Using the spin of an open shell in a 2-RDM bound: 3 electrons in 6 orbitals of the radical [BH2][Ca] with its B–Ca bond stretched to 3.00 Å

The radical BCaH₂ (SMILES [BH2][Ca]), with its B–Ca bond stretched from 2.23 to 3.00 Å. Its heavy atoms lie in the xy plane. We keep 3 electrons in 6 delocalized ROHF/def2-SVP orbitals of the doublet, named by their main parts, and freeze the other 24. Filled in the mean field: 1 = σ(B–Ca). Half filled: 2 = sp(Ca). Empty: 3 = p(Ca) + p(B), 4 = pz(Ca), 5 = p(Ca) − σ*(B–Ca) − p(B), 6 = σ*(B–Ca) − p(B).

H = Σ h_pq E_pq + ½ Σ (pq|rs)(E_pq E_rs − δ_qr E_ps), where E_pq = a_p†a_q + b_p†b_q, and a and b annihilate up and down electrons. Our bounds are for this finite model, defined by these rounded integrals, with h_pq = h_qp, (pq|rs) = (qp|rs) = (rs|pq) and all others zero. Repulsion integrals under 12 were replaced by their mean field. All energies are in millihartree.
h11 = −839, h22 = −535, h33 = −514, h44 = −482, h55 = −593, h66 = −487, h12 = 48, h15 = 12, h16 = −46, h23 = 2, h25 = −50, h26 = 54, h35 = 77, h36 = 49, h56 = −40
(11|11) = 391, (11|22) = 177, (11|33) = 211, (11|44) = 190, (11|55) = 318, (11|66) = 303, (22|22) = 232, (22|33) = 204, (22|44) = 213, (22|55) = 172, (22|66) = 183, (33|33) = 226, (33|44) = 204, (33|55) = 203, (33|66) = 205, (44|44) = 241, (44|55) = 173, (44|66) = 188, (55|55) = 339, (55|66) = 279, (66|66) = 282
(12|12) = 26, (13|13) = 18, (15|15) = 40, (16|16) = 46, (23|23) = 34, (24|24) = 39, (25|25) = 21, (26|26) = 22, (34|34) = 13, (35|35) = 41, (36|36) = 23, (46|46) = 14, (56|56) = 38
(11|12) = −63, (11|15) = −19, (11|16) = 53, (11|25) = 32, (11|26) = −38, (11|35) = −48, (11|36) = −32, (11|56) = 23, (22|12) = 15, (22|25) = −18, (22|26) = 17, (22|35) = 19, (22|36) = 15, (22|56) = −18, (44|12) = 13, (44|15) = 16, (44|16) = −12, (44|35) = 17, (44|56) = −19, (55|12) = −47, (55|15) = −41, (55|16) = 41, (55|25) = 33, (55|26) = −24, (55|35) = −59, (55|36) = −36, (55|56) = 47, (66|12) = −35, (66|13) = −13, (66|16) = 48, (66|25) = 15, (66|26) = −24, (66|35) = −38, (66|36) = −23, (66|56) = 31
(12|15) = 15, (12|16) = −21, (12|25) = −15, (12|26) = 13, (12|35) = 23, (12|36) = 15, (12|56) = −15, (13|23) = 13, (14|24) = 16, (15|16) = −13, (15|35) = 19, (15|56) = −12, (16|35) = −22, (16|36) = −13, (16|56) = 21, (25|35) = −13, (25|36) = −12, (35|36) = 13, (35|56) = −31, (36|56) = −14

How cheaply can we narrow the window on the energy E of the lowest doublet, and how much comes from its spin alone? The variational 2-RDM (two-electron reduced density matrix) lower bound, or bootstrap, is a semidefinite program. Its unknowns are the one- and two-body moments (expectation values), and it minimizes ⟨H⟩ under conditions that the true state meets. The moments that it finds, the minimizer, need not be those of any state. They can be taken real, and averaged over spin rotations and the changes of orbitals' signs that leave H unchanged. For an open shell, averaging over rotations makes the program smaller but the bound weaker. We start with the sum rules ⟨N⟩ = 3, ⟨E_pq N⟩ = 3⟨E_pq⟩ and ⟨S²⟩ = ¾, and with ⟨O†O⟩ ≥ 0 for every O that removes two electrons (the P condition), adds two (Q) or moves one (G). Our plan from the start is to take the state with Sz = S in place of the average over rotations. In the first step we compare that with some cheap conditions, and then we set a target for the gap. At each later step we try further conditions, going on to larger ones, up to a limit, if none gains much. We shortlist them by their results, and from that list keep the cheapest that meets the target, or else the cheapest that gains at least three quarters as much as the best.

For orbital 1, say, α1 = a1†a1, β1 = b1†b1, α1′ = 1 − α1, n1 = E11, m1 = 2 − n1, q1 = n1 − 1, S1 is its spin, and z1, s1 and d1 project on zero, single and double occupation. A configuration lists the number of electrons in each orbital. The upper bound comes from a trial state, here the lowest doublet eigenvector, at −1511.098. Its main configurations, with their weights rounded down, are 210000 88.6%, 110010 3.7%, 120000 2.6%, 010020 0.80%, 200010 0.61%, 201000 0.54%. Numbers are computed in floating point unless they are called proved. Proved bounds are rounded outwards. Unproved energies and gains can be off by 1 in their last digit, as we round them so that they add up. Working uses the printed numbers, an expectation value given without working uses the unrounded moments, and a 0 may be a small number rounded.

Step 1. P, Q and G give −1514.777, which leaves a gap of 3.679. We show a few of the moments, rounded, in units of 10⁻⁴. We mostly pick ones that differ a lot from the trial state's, or that a test below depends on.
moment | meaning | trial state | minimizer
m1 | holes in σ(B–Ca) | 1214 | 1741
s2 | sp(Ca) singly occupied | 9481 | 9118
z1 | σ(B–Ca) empty | 198 | 432
S1·S3 | spin correlation of σ(B–Ca) and orbital 3 | −5 | 22
S2·S3 | spin correlation of sp(Ca) and orbital 3 | 5 | 43
E21 | an electron from σ(B–Ca) to sp(Ca) | 1878 | 2188
E51² | a pair from σ(B–Ca) to orbital 5 | −1706 | −2121
Against the trial state, the minimizer changes the terms of H that move no electrons by +14.33. Among the others, it saves most on moving an electron from σ(B–Ca) to sp(Ca) (−5.21), then a pair from σ(B–Ca) to orbital 5 (−1.66), then an electron from σ(B–Ca) to orbital 6 (−1.63).

In this step we search separately for inequalities that involve the total spin, and reserve up to two numbered tests for them, even if other kinds of test promise more. To find the other numbered tests, we scan thousands of simple inequalities and equations at the minimizer, and pick a few that it breaks, favouring short ones with a large estimated gain.

(1) While orbital 3 holds one electron, the other orbitals have spin 0 or 1, to make ½ in all. Then S3·S = ½(S² + S3² − (S − S3)²) is ¾ or −¼. So S3·S ≤ ¾ s3.
⟨S3·S⟩ = ⟨¾ s3 + S1·S3 + S2·S3 + S3·S4 + S3·S5 + S3·S6⟩ = ¾(234) + 22 + 43 + 0 + 23 + 9 = 272.5
⟨¾ s3 − S3·S⟩ = ¾(234) − 272.5 = −97, which is impossible. The trial state gives 1.5.

(2) Let T = S3 + S4, the spin of orbital 3 and pz(Ca), and R = S − T. They must couple to spin ½, so T·S = ½(S² + T² − R²) is 0 if T² = 0, and otherwise has these ranges: T² = ¾, −¼ to ¾; T² = 2, −½ to 1. So T² − T·S ≥ 0.
⟨T·R⟩ = ⟨S1·S3 + S2·S3 + S3·S5 + S3·S6 + S1·S4 + S2·S4 + S4·S5 + S4·S6⟩ = 22 + 43 + 23 + 9 + 1 + 0 + 1 + 0 = 99
With T·S = T² + T·R, ⟨T² − T·S⟩ = ⟨−T·R⟩ = −99, which is impossible. The trial state gives 1.5.

Erdahl's T1 condition is ⟨O†O + OO†⟩ ≥ 0 for any sum O of products of three annihilators. The three-body terms cancel. T2 is like T1, but for products of a creator followed by two annihilators. Braces limit O to some orbitals. Three sets in braces give the orbitals for each of O's three factors. We can ask that a few orbitals have a positive reduced density matrix, with only the electron numbers and spins that the other orbitals can complete. Its higher moments are new unknowns, shared with any other condition on those orbitals.
A condition's cost is its number of Lagrange multipliers: one for an equation or inequality, and r(r + 1)/2 for each spin block with r rows, which makes 2034 for P, Q and G. Its least eigenvalue is that of its matrix at the current minimizer, in the moments' units, with a row for each distinct product of operators. Its gain is the rise in the bound when we add it and solve again. A density matrix has a row for each allowed state. Higher moments are chosen to make the least eigenvalue as large as possible, even where kept conditions share them.
Instead of averaging over rotations, we can take the member |ψ⟩ of the multiplet with Sz = S. Its up and down moments are then separate unknowns, the sum rules say that N↑ − 2, N↓ − 1 and S₊ = Σ a_p†b_p annihilate it, and each block has one change in Sz instead of one spin.
To search for good orbitals for a type of condition, we estimate the gains of many choices, solve with up to three of the most promising, and list the best. Other candidates may just take the orbitals of a numbered test. In all we solve with 14 conditions, and list 9.
condition | cost | least eigenvalue | gain
(1) alone | 1 | – | 0.417
(2) alone | 1 | – | 0.341
(1) for every choice of orbitals | 6 | – | 0.428
(2) for every choice of orbitals | 15 | – | 0.342
density matrix of {1,2,5,6} | 297 | −18 | 2.770
T1 on {1,5}{1,2,5}{2,3,5,6} | 328 | −106 | 0.412
T2 on {1,2,5}†{2,5}{1,2,5} | 345 | −201 | 0.505
T1 on {1,2,3,5,6} | 875 | −155 | 1.334
P, Q and G for Sz = S | 5772 | – | 3.500
Taking Sz = S gains most in this table, but we put a low cap on the others' cost. Adding all of T1 instead would gain 1.405 at a cost of 2695. As planned, we take Sz = S from now on, and the gap falls to 0.179. We set a target of 0.015.

Step 2. The unit is now 10⁻⁵.
moment | meaning | trial state | minimizer
d4 | pz(Ca) doubly occupied | 506 | 513
q2 | excess electrons in sp(Ca) | 773 | 514
α2 − β2 | spin density of sp(Ca) | 89041 | 88550
α3 − β3 | spin density of orbital 3 | 1017 | 1258
E21 | an electron from σ(B–Ca) to sp(Ca) | 18785 | 18945

The negative eigenvalues of the whole T2 matrix, over spin orbitals, add up to −5897 in those units, with most weight on products of the orbitals 2†15 (3%), 2†12 (3%), 2†26 (3%) and 5†25 (3%).

(3) X = α1′ + β4 − α4 takes integer values, so X(X − 1) ≥ 0.
⟨½X(X − 1)⟩ = ⟨α4 − α1′α4 + α1′β4 − α4β4⟩ = 527 − 82 + 43 − 513 = −25, which is impossible. The trial state gives 0.

(4) In a doublet, the spins of σ(B–Ca) and sp(Ca) are correlated equally along every axis, since S1·S2 − 3 S1z S2z has spin 2, which can't couple ½ to ½.
⟨S1·S2 − 3 S1z S2z⟩ = ⟨½ α1′α2 − ½ β1′α2 − ½ α1′β2 − a1†b2†b1a2 + ½ β1′β2⟩ = ½(2908) − ½(5080) − ½(410) − 1787 + ½(5982) = −87, which is impossible.

Spin-resolved P, Q and G count only the part of O|ψ⟩ whose spin equals its Sz = M ≥ 0. With O′ = [S₊, O] and O″ = [S₊, O′], its squared norm is ⟨O†O⟩ − ⟨O′†O′⟩/(2M + 2) + ⟨O″†O″⟩/(2(2M + 2)(2M + 3)). The quadrupole sum rules say that all two-body operators of spin 2 have zero expectation in a doublet.
We solve with 12 conditions, and list 10.
condition | cost | least eigenvalue | gain
(3) alone | 1 | – | 0.003
density matrix of {1,4} | 21 | – | 0.003
density matrix of {1,2,6} | 100 | – | 0.038
T2 on {1,4} | 116 | −24 | 0.003
quadrupole sum rules | 120 | – | 0.122
T2 on {5,6}†{6}{1,2} | 176 | −4.9 | 0.001
density matrices of {1,2,3} and {1,2,6} | 200 | – | 0.063
spin-resolved P | 786 | 0 | 0.000
spin-resolved Q | 786 | 39 | 0.000
spin-resolved G | 3294 | −129 | 0.095
We keep the quadrupole sum rules, and the gap falls to 0.057.

Step 3.
moment | meaning | trial state | minimizer
n3 | electrons in orbital 3 | 2305 | 2469
q2 | excess electrons in sp(Ca) | 773 | 644
α2 − β2 | spin density of sp(Ca) | 89041 | 88801
α3 − β3 | spin density of orbital 3 | 1017 | 1151
E21 | an electron from σ(B–Ca) to sp(Ca) | 18785 | 18855

The negative eigenvalues of T2 add up to −1589, led by 2†15 (4%), 1†23 (3%), 2†12 (3%) and 2†26 (2%).

We solve with 10 conditions, and list 7.
condition | cost | least eigenvalue | gain
density matrix of {1,2,3} | 100 | – | 0.012
T2 on {1,2} | 116 | 416 | 0.000
density matrices of {1,2,3}, {1,2,6} and {1,4,5} | 300 | – | 0.025
T2 on {1}†{1,2,3}{1,2,5} | 462 | −33 | 0.006
spin-resolved P | 786 | 0 | 0.000
spin-resolved Q | 786 | 69 | 0.000
spin-resolved G | 3294 | −18 | 0.027
We keep the density matrices of {1,2,3}, {1,2,6} and {1,4,5}, and the gap falls to 0.032.

Step 4.
moment | meaning | trial state | minimizer
n3 | electrons in orbital 3 | 2305 | 2394
q2 | excess electrons in sp(Ca) | 773 | 693
α2 − β2 | spin density of sp(Ca) | 89041 | 88877
α3 − β3 | spin density of orbital 3 | 1017 | 1088
E21 | an electron from σ(B–Ca) to sp(Ca) | 18785 | 18839
Against the trial state, the minimizer changes the terms of H that move no electrons by +0.358. Among the others, it saves most on moving an electron from σ(B–Ca) to sp(Ca) (−0.117), then an electron from σ(B–Ca) to orbital 6 (−0.040), then an electron from orbital 3 to orbital 5 (−0.038).

The negative eigenvalues of T2 add up to −807, led by 2†15 (4%), 2†12 (2%), 2†13 (2%) and 2†26 (2%).

We solve with 8 conditions, and list 6.
condition | cost | least eigenvalue | gain
density matrix of {2,4,6} | 100 | – | 0.001
T2 on {1,2} | 116 | 416 | 0.000
density matrices of {1,4,6}, {2,3,4} and {2,4,6} | 300 | – | 0.001
spin-resolved P | 786 | 0 | 0.000
spin-resolved Q | 786 | 35 | 0.000
spin-resolved G | 3294 | −10 | 0.013
We keep spin-resolved G, and the gap falls to 0.019.

We stop here, as the bound is within 0.03 of the exact energy.

T2′ extends T2 by letting each of its two squares add its own single annihilators, on any of the same orbitals, to O.
The bound falls short of the target. All three spin-resolved conditions and the quadrupole sum rules, in place of our additions, would leave 0.030. Leaving out each addition in turn would lose 0.037, 0.011 and 0.013. For comparison, P, Q and G for Sz = S would leave 0.071 with all of T1 at a cost of 8610, or 0.000 with all of T2′ at a cost of 109632.

For the conditions that we kept, the Lagrange multipliers write H as a constant plus terms with nonnegative expectation values (a sum-of-squares certificate, too long to print). Rounding them and the trial state, checking in exact arithmetic and rounding the result outwards proves −1511.118 ≤ E ≤ −1511.098.
Evaluating the certificate in the trial state shows where the remaining gap is, rounded so as to add up: 0.002 in P, 0.001 in G and 0.016 in spin-resolved G. The other conditions have under 0.001 each.